Borromean windows of AABB and its parts, in Gaussian wells

Particles move in the three-dimensional continuum at zero total momentum, with H = Σkᵢpᵢ² + gΣxᵢⱼ v(rᵢⱼ), p = −i∇ and v(r) = −exp(−r²). Here k = ħ²/2m is 1 for A and 1/2 for B, and x is 0 for AA, 1 for AB and 0.67 for BB. Like particles are bosons. For AAB, ABB and AABB, numbered as written, bound the critical g above which H has negative spectrum. Which can be bound while none of their parts is?

Bounds are rounded outwards (lower ones down, upper ones up), which can only narrow a proved window. The table's ratios come from the printed bounds, and are also rounded outwards.

Counting nodes at zero energy shows that p² + gv first binds at g₀ ∈ [2.684, 2.6841]. So a pair binds at g₀(kᵢ + kⱼ)/x, which is in [4.026, 4.027] for AB and [4.005, 4.007] for BB.
If the kinetic energy T is at least Σaᵢⱼpᵢⱼ², with each pᵢⱼ conjugate to rᵢⱼ, then H ≥ 0 for g ≤ g₀ min(a/x). The naive shares (kᵢ + kⱼ)/(number of bodies − 1) drop each pair's overall motion, and Hall and Post's (kᵢ + kⱼ)(mᵢ + mⱼ)/Σm do not. Better still, take a simplex with squared edges Dᵢⱼ, put (Dⱼₗ − Dᵢₗ)/2Dᵢⱼ of each spectator's pₗ into pᵢⱼ, match T whenever pᵢ = −pⱼ and the rest vanish, and tune D until a is nearly proportional to x. Shares and their equations are exact rationals, used unrounded, and decimals of a/x are rounded down. In the other direction, a trial state has negative energy above g = ⟨T⟩/⟨−Σxv⟩.

AAB. For AB, the naive a/x = 3/4 gives 2.013, and Hall and Post's 9/8 gives 3.019. Edges D₁₂ = 43 and D₁₃ = 26 give p₁₂ = (p₁ − p₂)/2 and p₁₃ = (p₁ − p₃)/2 − (17/52)p₂. Matching needs
a₁₂ + 1.3676 a₁₃ ≈ 2
(1/4) a₁₂ + 1.0300 a₁₃ ≈ 1.5
so T ≈ 0.01236 p₁₂² + 1.453 (p₁₃² + p₂₃²). Now a/x ≥ 1.453, and nothing binds up to 3.899. A Gaussian with ⟨r²⟩ ≈ (4.97, 3.00) has ⟨T⟩ ≤ 2.186 and ⟨Σxv⟩ ≤ −0.3849, so its energy is negative from g = 5.680.

ABB. For AB and BB, the naive a/x = (3/4, 0.7462) gives 2.002, and Hall and Post's (9/10, 1.194) gives 2.415. Edges D₁₂ = 17 and D₂₃ = 14 give p₁₂ = (p₁ − p₂)/2 − (3/34)p₃ and p₂₃ = (p₂ − p₃)/2. Matching needs
(389/289) a₁₂ + (1/4) a₂₃ = 3/2
(98/289) a₁₂ + a₂₃ = 1
so T = (1445/1458) (p₁₂² + p₁₃²) + (484/729) p₂₃². Now a/x ≥ (0.9910, 0.9909), and nothing binds up to 2.659. A Gaussian with ⟨r²⟩ ≈ (3.14, 2.67) has ⟨T⟩ ≤ 1.979 and ⟨Σxv⟩ ≤ −0.5115, so its energy is negative from g = 3.870.

AABB. For AB and BB, the naive a/x = (1/2, 0.4975) gives 1.335, and Hall and Post's (3/4, 0.9950) gives 2.013. Edges D₁₂ = 91, D₁₃ = 61 and D₃₄ = 41 give p₁₂ = (p₁ − p₂)/2, p₁₃ = (p₁ − p₃)/2 − (15/61)p₂ − (10/61)p₄ and p₃₄ = (p₃ − p₄)/2. Matching needs
a₁₂ + 2.2255 a₁₃ ≈ 2
(1/4) a₁₂ + 1.5121 a₁₃ + (1/4) a₃₄ ≈ 1.5
0.4518 a₁₃ + a₃₄ ≈ 1
so T ≈ 0.01953 p₁₂² + 0.8899 (p₁₃² + p₁₄² + p₂₃² + p₂₄²) + 0.5980 p₃₄². Now a/x ≥ (0.8899, 0.8925), and nothing binds up to 2.388. A Gaussian with ⟨r²⟩ ≈ (4.74, 3.21, 2.28) has ⟨T⟩ ≤ 3.098 and ⟨Σxv⟩ ≤ −0.8867, so its energy is negative from g = 3.494.

Sums of correlated Gaussians (their number and time in brackets) give upper bounds. A cluster also has negative spectrum once any part of it does, which gives the better upper bound 4.027 for AAB (from AB). The last column is the critical g relative to the g at which one of the cluster's pairs first binds, so it is at most 1.
cluster | critical g ≥ | ≤, small basis | ≤, large basis | ratio
AAB | 3.899 | 4.036 (8, 0.2 s) | 4.028 (32, 1.1 s) | [0.968, 1.000]
ABB | 2.659 | 3.185 (8, 0.1 s) | 3.170 (32, 1.0 s) | [0.663, 0.792]
AABB | 2.388 | 2.943 (10, 0.4 s) | 2.934 (48, 6.3 s) | [0.595, 0.733]
For AAB no window below the pair's 4.026 is proved. ABB is bound with no bound part for 3.170 < g ≤ 4.005. AABB has negative spectrum before any pair does, but ABB is only excluded up to 2.659, so which of them binds first is undecided.